Frustrating spins 3/2 on a 7-site fragment of the face-centred cubic lattice

All 7 sites have spin s = 3/2. H = Σ J Sᵢ·Sⱼ over 10 bonds:
J = 2 on 1–5, 2–3, 4–7, 5–7, 6–7
J = 1 on 3–7
J = x on 3–4, 3–5, 3–6, 4–6
As x rises from 0, bound the first point x* at which the ground state's total spin changes.

Bounds are rounded outwards (lower ones down, upper ones up), and the intercepts and slopes of the states' lines are rounded up. Percentages come from the printed bounds.

Write H = A + xB. For x ≤ 0, Lieb–Mattis applies to the sublattices {1,2,7} and {3,4,5,6}, of spins 3×3/2 = 9/2 and 4×3/2 = 6, so S = 3/2. Let E be the lowest energy with S = 3/2, and F that of the other 10 sectors. Certified diagonalization (0.1 s) gives, at x = 0:
S | multiplets | energy ≥ | slope ⟨B⟩ ≤
1/2 | 210 | −28.321 | 2.801
3/2 | 364 | −31.233 | 6.884
5/2 | 426 | −29.884 | 7.079
7/2 | 400 | −27.953 | 6.933
9/2 | 315 | −25.022 | 7.343
The 6 sectors left out have energy ≥ −21.248.

Split B into solvable pieces, with S(…) summing spins:
  0.5 S(3,4,6)² ≥ 0.5×(1/2)×(3/2) = 0.375
  S₃·S₅ ≥ −(3/2)×(3/2 + 1) = −3.75
Subtract the squares' s(s+1) terms, 1.5×3.75 = 5.625. So B ≥ 0.375 − 3.75 − 5.625 = −9. By Weyl, F ≥ −29.884 − 9x while E's state at x = 0 gives E ≤ −31.232 + 6.884x, so x* ≥ 1.348/15.884 ≥ 0.0848.

E and F are concave, so they lie above their chords and below their states' lines ⟨A⟩ + x⟨B⟩. The spin holds while one of E's lines is under F's chords, and has changed once one of F's lines is under E's chords. A coarse scan first finds the spin changed at x = 3, so start there.
x = 3: E ≥ −42.041 with line −21.094 − 6.982x, and F ≥ −42.975 (S = 1/2) with line −22.095 − 6.959x.
  −31.232 + 6.884x minus F's chord is −1.348 at 0 and 32.395 at 3, so x* ≥ 3×1.348/33.743 ≥ 0.11.
  −22.095 − 6.959x minus E's chord is 9.138 at 0 and −0.931 at 3, so x* ≤ 3×9.138/10.069 ≤ 2.73.
x = 1: E ≥ −31.359 with line −27.014 − 4.344x, and F ≥ −30.018 (S = 1/2) with line −24.6 − 5.416x.
  −31.232 + 6.884x minus F's chord is −1.348 at 0 and 5.67 at 1, so x* ≥ 1×1.348/7.018 ≥ 0.19.
  −22.095 − 6.959x minus E's chord is 2.305 at 1 and −0.931 at 3, so x* ≤ 1 + 2×2.305/3.236 ≤ 2.43.
x = 0.5: E ≥ −29.645 with line −28.789 − 1.709x, and F ≥ −28.116 (S = 5/2) with line −27.094 − 2.042x.
  [0, 0.5] is safe: at worst, where two of E's lines meet at 2.443/8.593, −29.274 < −28.879.
  [0.5, 1] is safe: at worst, where two of E's lines meet at 1.775/2.635, −29.940 < −28.777.
  −27.014 − 4.344x minus F's chord is −1.34 at 1 and 2.929 at 3, so x* ≥ 1 + 2×1.34/4.269 ≥ 1.62.
x = 2: E ≥ −36.309 with line −25.674 − 5.317x, and F ≥ −36.172 (S = 1/2) with line −22.981 − 6.595x.
  [1, 2] is safe: at worst, at 2, −36.308 < −36.172.
  −25.674 − 5.317x minus F's chord is −0.136 at 2 and 1.35 at 3, so x* ≥ 2 + 1×0.136/1.486 ≥ 2.091.
  −22.981 − 6.595x minus E's chord is 0.138 at 2 and −0.725 at 3, so x* ≤ 2 + 1×0.138/0.863 ≤ 2.160.
x = 2.2: E ≥ −37.381 with line −25.5005 − 5.4002x, and F ≥ −37.5013 (S = 1/2) with line −22.771 − 6.6955x.
  −25.5005 − 5.4002x minus F's chord is −0.1289 at 2 and 0.12036 at 2.2, so x* ≥ 2 + 0.2×0.1289/0.24926 ≥ 2.1034.
  −22.771 − 6.6955x minus E's chord is 0.147 at 2 and −0.1201 at 2.2, so x* ≤ 2 + 0.2×0.147/0.2671 ≤ 2.1101.
x = 2.105: E ≥ −36.8698 with line −25.5805 − 5.363x, and F ≥ −36.8674 (S = 1/2) with line −22.8681 − 6.6504x.
  [2, 2.105] is safe: at worst, at 2.105, −36.869 < −36.868.
  −25.5805 − 5.363x minus F's chord is −0.002215 at 2.105 and 0.1222 at 2.2, so x* ≥ 2.105 + 0.095×0.002215/0.124415 ≥ 2.1066.
  −22.8681 − 6.6504x minus E's chord is 0.002608 at 2.105 and −0.11798 at 2.2, so x* ≤ 2.105 + 0.095×0.002608/0.120588 ≤ 2.1071.

So 2.1066 ≤ x* ≤ 2.1071. The width is 0.024% of the lower end, and Weyl's bound reached 4.0% of that end. To first order in x, S = 1/2 would cross at (−28.321 + 31.233)/(6.884 − 2.801) ≈ 0.713. Classical spins start to cant near 0.286. Further diagonalization finds a ground state with S = 1/2 at x = 2.12, 3, 5 and 10.